Blume–Capel model on the pyrochlore lattice, with J₁, J₂, J₃, h and D

The infinite pyrochlore lattice has sites (0,0,0), (1,1,0), (1,0,1), (0,1,1), repeated with periods (2,2,0), (2,0,2) and (0,2,2), with metric R² = x² + y² + z². Each site has a spin S = 0 or ±1, and H = Σ J SᵢSⱼ + Σ D Sᵢ² − Σ h Sᵢ, counting each pair once, with couplings labelled by symmetry class.

class | R² | example | pairs per site
1 | 2 | (0,0,0) to (1,1,0) | 3
2 | 6 | (0,0,0) to (2,−1,1) | 6
3 | 8 | (0,0,0) to (−2,2,0), no site at its midpoint | 3

Bound the ground-state energy per site, E₀, for (J₁, J₂, J₃, h, D) = (6, −1, 3, 50, 11), (12, 13, 13, 159, −13), (8, −2, 1, 18, 14) and (4, −1, −1, 7, 6).

With spatial averages M = ⟨S⟩, Q = ⟨S²⟩ and C = ⟨SᵢSⱼ⟩, the energy per site is E = 3J₁C₁ + 6J₂C₂ + 3J₃C₃ − hM + DQ. An inequality that holds in every state of a small cluster can be averaged over all the cluster's symmetry images. That makes it a linear constraint on these moments in any configuration, periodic or not. Below, a, b, c, … are the values on a cluster's sites, in order, and brackets give the classes of their pairs. Each step adds a constraint that the last optimum violates, and minimizes E again. The steps were picked from a wider search, with the final certificate known.

For (6, −1, 3, 50, 11), E = −50M + 11Q + 18C₁ − 6C₂ + 9C₃. Term by term, E ≥ −83 at the moments (M, Q, C₁, C₂, C₃) = (1, 0, −1, 1, −1).
On the site a (0,0,0), the integer N = a has ⟨N⟩ = M and ⟨N²⟩ = Q, so N(N−1) ≥ 0 gives L₁ = −M + Q ≥ 0. It was −1 at the last optimum; now linear programming gives E ≥ −72 at (1, 1, −1, 1, −1).
On (0,0,0), (1,1,0) [in class 1], (a+b−1)(a+b−2) ≥ 0 gives L₂ = 1 − 3M + Q + C₁ ≥ 0. It was −2; now E ≥ −116/3 at (1/3, 1, −1, 1, −1).
On the sites of L₂, (a+b)(a+b−1) ≥ 0 gives L₃ = −M + Q + C₁ ≥ 0. It was −1/3; now E ≥ −38 at (1/2, 1, −1/2, 1, −1).
On (0,0,0), (−2,2,0) [in class 3], (a+b−1)(a+b−2) ≥ 0 gives L₄ = 1 − 3M + Q + C₃ ≥ 0. It was −1/2; now E ≥ −67/2 at (1/2, 1, −1/2, 1, −1/2).
On the sites of L₂, −a − b + ab ≥ −1 in all 3² states, so L₅ = 1 − 2M + C₁ ≥ 0. It was −1/2; now E ≥ −113/4 at (1/4, 3/4, −1/2, 1, −1).
On the sites of L₄, −a − b + ab ≥ −1 in all 3² states, so L₆ = 1 − 2M + C₃ ≥ 0. It was −1/2; now E ≥ −51/2 at (1/2, 1/2, 0, 1, 0).
On the triangle a (2,2,0), b (0,1,1), c (2,0,2) [ab, bc in class 2; ac in 3], (a−b+c)(a−b+c−1) ≥ 0 gives L₇ = −M + 3Q − 4C₂ + 2C₃ ≥ 0. It was −3; now E ≥ −21 at (1/2, 1/2, 0, 1/4, 0).
On the regular tetrahedron a (0,0,0), b (1,1,0), c (1,0,1), d (0,1,1) [all pairs in class 1], N = a+b+c+d has ⟨N⟩ = 4M and ⟨N²⟩ = 4Q + 12C₁, so (N−2)(N−3) ≥ 0 gives L₈ = 3 − 10M + 2Q + 6C₁ ≥ 0. It was −1; now E ≥ −39/2 at (3/4, 3/4, 1/2, 5/8, 1/2).
The certificate is E + 39/2 = (7/2)L₁ + 9L₅ + 6L₆ + (3/2)L₇ + (3/2)L₈, in which no term is negative. From above, a search of periodic cells suggests S = 0 at (0,0,0), (3,2,1), (1,3,2), (2,1,3); otherwise S = +1, with periods (4,0,0), (0,4,0), (0,0,4) (16-site cell). Per cell SᵢSⱼ sums to 24 over 48, 60 over 96 and 24 over 48 pairs, which matches the optimum, so E₀ = −39/2.
Relative to the ordering energy (a uniformly random configuration’s energy minus this one’s), 22/3 + 39/2 = 161/6, the gap went 237%, 196%, 71%, 69%, 52%, 33%, 22%, 5.6%, 0, and dropping one constraint reopens it to 2.6% (L₅), 4.7% (L₆), 13% (L₇) or 5.6% (L₈). Dropping just L₁ costs nothing. For general couplings the multipliers are (h + D − 6J₁ − 6J₃)/2 on L₁, (3h − 12J₁ − 27J₂ − 18J₃ − 3D)/2 on L₅, 3J₂ + 3J₃ on L₆, −3J₂/2 on L₇ and (6J₁ + 9J₂ + 6J₃ − h + D)/4 on L₈. Varying h alone, the proof holds for 44 ≤ h ≤ 56. Above 56 the structure is beaten by S = +1 everywhere, with moments (1, 1, 1, 1, 1).

For (12, 13, 13, 159, −13), E = −159M − 13Q + 36C₁ + 78C₂ + 39C₃. With L₁ to L₈, E ≥ −175 at (1, 1, 1, −1, 1).
On (0,0,0), (2,−1,1) [in class 2], (a+b−1)(a+b−2) ≥ 0 gives L₉ = 1 − 3M + Q + C₂ ≥ 0. It was −2; now E ≥ −167 at (1/3, 1, −5/18, −1, −1/3).
On the sites of L₉, (a+b)(a+b−1) ≥ 0 gives L₁₀ = −M + Q + C₂ ≥ 0. It was −1/3; now E ≥ −160 at (0, 1, −5/6, −1, −1).
On (2,2,0), (1,0,1), (3,1,2) [all pairs in class 2], (a+b+c)(a+b+c−1) ≥ 0 gives L₁₁ = −M + Q + 2C₂ ≥ 0. It was −1; now E ≥ −121 at (0, 1, −5/6, −1/2, −1).
On a (1,1,0), b (2,2,0), c (1,0,1), d (2,0,2), e (0,2,2), add these lines, whose means follow the arrows:
  −2(a + b + c + d + e) → −10M
  ab + ac + cd → 3C₁
  ad + ae + bc + ce → 4C₂
  bd + be + de → 3C₃
Over 3⁵ states the least sum is −4, so L₁₂ = 4 − 10M + 3C₁ + 4C₂ + 3C₃ ≥ 0. It was −7/2; now E ≥ −449/5 at (3/5, 1, 11/15, −1/5, 1/5).
On the sites of L₉, −a − b + ab ≥ −1 in all 3² states, so L₁₃ = 1 − 2M + C₂ ≥ 0. It was −2/5; now E ≥ −85 at (1/3, 1, 5/9, −1/3, −1/3).
On a (2,2,0), b (1,0,1), c (0,1,1), d (3,1,2), e (1,3,2), add:
  −(b + c) − 2(a + d + e) → −8M
  −2bc → −2C₁
  2(ad + ae + bd + ce) + ab + ac → 10C₂
  2de → 2C₃
Over 3⁵ states the least sum is −6, so L₁₄ = 3 − 4M − C₁ + 5C₂ + C₃ ≥ 0. It was −8/9; now E ≥ −251/3 at (1/3, 1, 1/9, −1/3, 1/9).
The certificate is E + 251/3 = (13/3)L₁₁ + (25/2)L₁₂ + (71/6)L₁₃ + (3/2)L₁₄ + (52/3)(1 − Q). Take S = −1 where z ≡ 0 mod 3; otherwise S = +1 (12-site cell). Per cell SᵢSⱼ sums to 4 over 36, −24 over 72 and 4 over 36 pairs, which matches the optimum, so E₀ = −251/3.
Relative to the ordering energy, −26/3 + 251/3 = 75, the gap went 122%, 111%, 102%, 50%, 8.2%, 1.8%, 0, and dropping one constraint reopens it to 4.0% (L₁₁), 50% (L₁₂), 6.3% (L₁₃) or 1.8% (L₁₄). As C₂ = −1/3 + (2/3)L₁₁ − (1/3)L₁₃ + (2/3)(1 − Q), any configuration within ε of E₀ has −1/3 − (2/71)ε ≤ C₂ ≤ −1/3 + (2/13)ε.

For (8, −2, 1, 18, 14), E = −18M + 14Q + 24C₁ − 12C₂ + 3C₃. With L₁ to L₁₄, E ≥ −157/8 at (−1/8, 7/8, −1, 1, 5/8).
On the sites of L₈, N = a+b+c+d has ⟨N⟩ = 4M and ⟨N²⟩ = 4Q + 12C₁, so N(N−1) ≥ 0 gives L₁₅ = −M + Q + 3C₁ ≥ 0. It was −2; now E ≥ −8 at (3/8, 19/24, −5/36, 1, 1).
On the sites of L₈, N = a+b+c+d has ⟨N⟩ = 4M and ⟨N²⟩ = 4Q + 12C₁, so (N−1)(N−2) ≥ 0 gives L₁₆ = 1 − 6M + 2Q + 6C₁ ≥ 0. It was −1/2; now E ≥ −7 at (1/4, 3/4, −1/6, 1, 1).
On a (1,1,0), b (2,2,0), c (1,0,1), d (0,1,1), e (2,0,2) [ab, ac, ad, cd, ce in 1; ae, bc, bd, de in 2; be in 3], N = a−b+c+2d−e has ⟨N⟩ = 2M and ⟨N²⟩ = 8Q + 6C₁ − 12C₂ + 2C₃, so N(N−1) ≥ 0 gives L₁₇ = −M + 4Q + 3C₁ − 6C₂ + C₃ ≥ 0. It was −11/4; now E ≥ −3 at (1/4, 11/12, −2/9, 3/8, −1/2).
On a (1,1,0), b (2,2,0), c (1,0,1), d (0,1,1), e (2,0,2), f (0,2,2) [ab, ac, ad, cd, ce, df in 1; ae, af, bc, bd, cf, de in 2; be, bf, ef in 3], N = a−b+c+d−e−f has ⟨N⟩ = 0 and ⟨N²⟩ = 6Q − 12C₂ + 6C₃, so N(N−1) ≥ 0 gives L₁₈ = Q − 2C₂ + C₃ ≥ 0. It was −1/3; now E ≥ −5/2 at (1/4, 1/4, 0, 1/8, 0).
The certificate is E + 5/2 = (3/2)L₁₅ + (5/2)L₁₆ + (3/2)L₁₇ + (3/2)L₁₈. Take S = +1 at (0,0,0), (3,2,1), (1,3,2), (2,1,3); otherwise S = 0, with periods (4,0,0), (0,4,0), (0,0,4) (16-site cell). Per cell SᵢSⱼ sums to 0 over 48, 12 over 96 and 0 over 48 pairs, which matches the optimum, so E₀ = −5/2.
Relative to the ordering energy, 28/3 + 5/2 = 71/6, the gap went 145%, 46%, 38%, 4.2%, 0, and dropping one constraint reopens it to 25% (L₁₅), 11% (L₁₆), 25% (L₁₇) or 4.2% (L₁₈). The simpler choice of S = +1 where 5x − 3y + z ≡ 2 mod 12; otherwise S = 0 (12-site cell) has moments (1/4, 1/4, 0, 1/9, 1/18), so the certificate's nonzero terms are L₁₇ = 5/36 and L₁₈ = 1/12, and it lies (3/2)·(5/36) + (3/2)·(1/12) = 1/3 above the lower bound.

For (4, −1, −1, 7, 6), E = −7M + 6Q + 12C₁ − 6C₂ − 3C₃. With L₁ to L₁₈, E ≥ −23/4 at (1/4, 1, −1/4, 2/3, 1).
On the regular tetrahedron a (0,0,0), b (1,1,0), c (1,0,1), d (0,1,1), add:
  −(a + b + c + d) → −4M
  ab + ac + ad + bc + bd + cd → 6C₁
Over 3⁴ states the least sum is −2, so L₁₉ = 1 − 2M + 3C₁ ≥ 0. It was −1/4; now E ≥ −11/2 at (1/4, 3/4, −1/6, 13/24, 1).
On a (1,1,0), b (2,2,0), c (1,0,1), d (0,1,1), e (3,2,1), f (2,0,2), g (0,2,2), k (1,2,3) [ab, ac, ad, be, cd, cf, dg, gk in 1; ae, af, ag, bc, bd, cg, df, dk, ef, fk in 2; bf, bg, ce, ck, ek, fg in 3; ak, bk, de, eg in a further class 4, with R² = 10], N = a−b+2c+d−e+f−g−k has ⟨N⟩ = M and ⟨N²⟩ = 11Q + 14C₁ − 16C₂ − 8C₃, so N(N−1) ≥ 0 gives L₂₀ = −M + 11Q + 14C₁ − 16C₂ − 8C₃ ≥ 0. It was −11; now E ≥ −23/16 at (1/2, 1, 0, 37/64, 5/32).
On a (2,1,−1), b (4,0,0), c (1,1,0), d (2,2,0), e (2,−1,1), f (1,0,1), g (4,1,1), k (2,0,2), add:
  3(c² + f²) + 2(a² + d² + e² + k²) → 14Q
  6(ad + ek) + 5(ac + cd + ef + fk) + 4bg − 6cf → 30C₁
  −2(ab + be + dg + gk) − 7(af + ce + ck + df) → −36C₂
  −2(ag + bd + bk + eg) − 4(ae + dk) → −16C₃
  2(bc + bf + cg + fg) − 4(ak + de) → 0, in class 4
Over 3⁸ states the least sum is −8, so L₂₁ = 4 + 7Q + 15C₁ − 18C₂ − 8C₃ ≥ 0. It was −21/32, but (1/2, 1, 0, 1/4, 13/16) still reaches −23/16.
On the sites of L₂₁, add:
  2(a² + d² + e² + k²) + c² + f² → 10Q
  6(ad + ek) + 4bg + 3(ac + cd + ef + fk) − 2cf → 26C₁
  −2(ab + be + dg + gk) − 5(af + ce + ck + df) → −28C₂
  −2(ag + bd + bk + eg) − 4(ae + dk) → −16C₃
  2(bc + bf + cg + fg) − 4(ak + de) → 0, in class 4
Over 3⁸ states the least sum is −8, so L₂₂ = 4 + 5Q + 13C₁ − 14C₂ − 8C₃ ≥ 0. It was −1; now E ≥ −45/32 at (3/8, 7/8, −1/12, 19/48, 7/32).
The certificate is E + 45/32 = (35/32)L₁₆ + (1/16)L₁₉ + (5/16)L₂₀ + (1/32)L₂₁ + (1/32)L₂₂. Take S = −1 where x − z ≡ 1 mod 6; S = 0 for 4; otherwise S = +1 (12-site cell). Per cell SᵢSⱼ sums to 2 over 36, 32 over 72 and 8 over 36 pairs, and the moments are (1/2, 5/6, 1/18, 4/9, 2/9), so −45/32 ≤ E₀ ≤ −7/6. The gap, (1/16)·(1/6) + (5/16)·(5/9) + (1/32)·(8/9) + (1/32)·(8/9) = 23/96, comes from L₁₉ = 1/6, L₂₀ = 5/9, L₂₁ = 8/9 and L₂₂ = 8/9. The search did not close it.
Relative to the ordering energy, 4 + 7/6 = 31/6, the gap went 89%, 84%, 5.2%, 5.2%, 4.6%, and dropping one constraint widens it to 14% (L₁₆), 4.8% (L₁₉), 22% (L₂₀), 4.8% (L₂₁) or 5.2% (L₂₂). The simpler choice of S = +1 where z ≡ 0 mod 2; otherwise S = 0 (4-site cell) has moments (1/2, 1/2, 1/6, 1/6, 1/2), so the certificate's nonzero terms are L₁₉ = 1/2, L₂₀ = 2/3, L₂₁ = 3 and L₂₂ = 7/3, and it lies (1/16)·(1/2) + (5/16)·(2/3) + (1/32)·3 + (1/32)·(7/3) = 13/32 above the lower bound.

The searches whose results were kept took 0.8 s.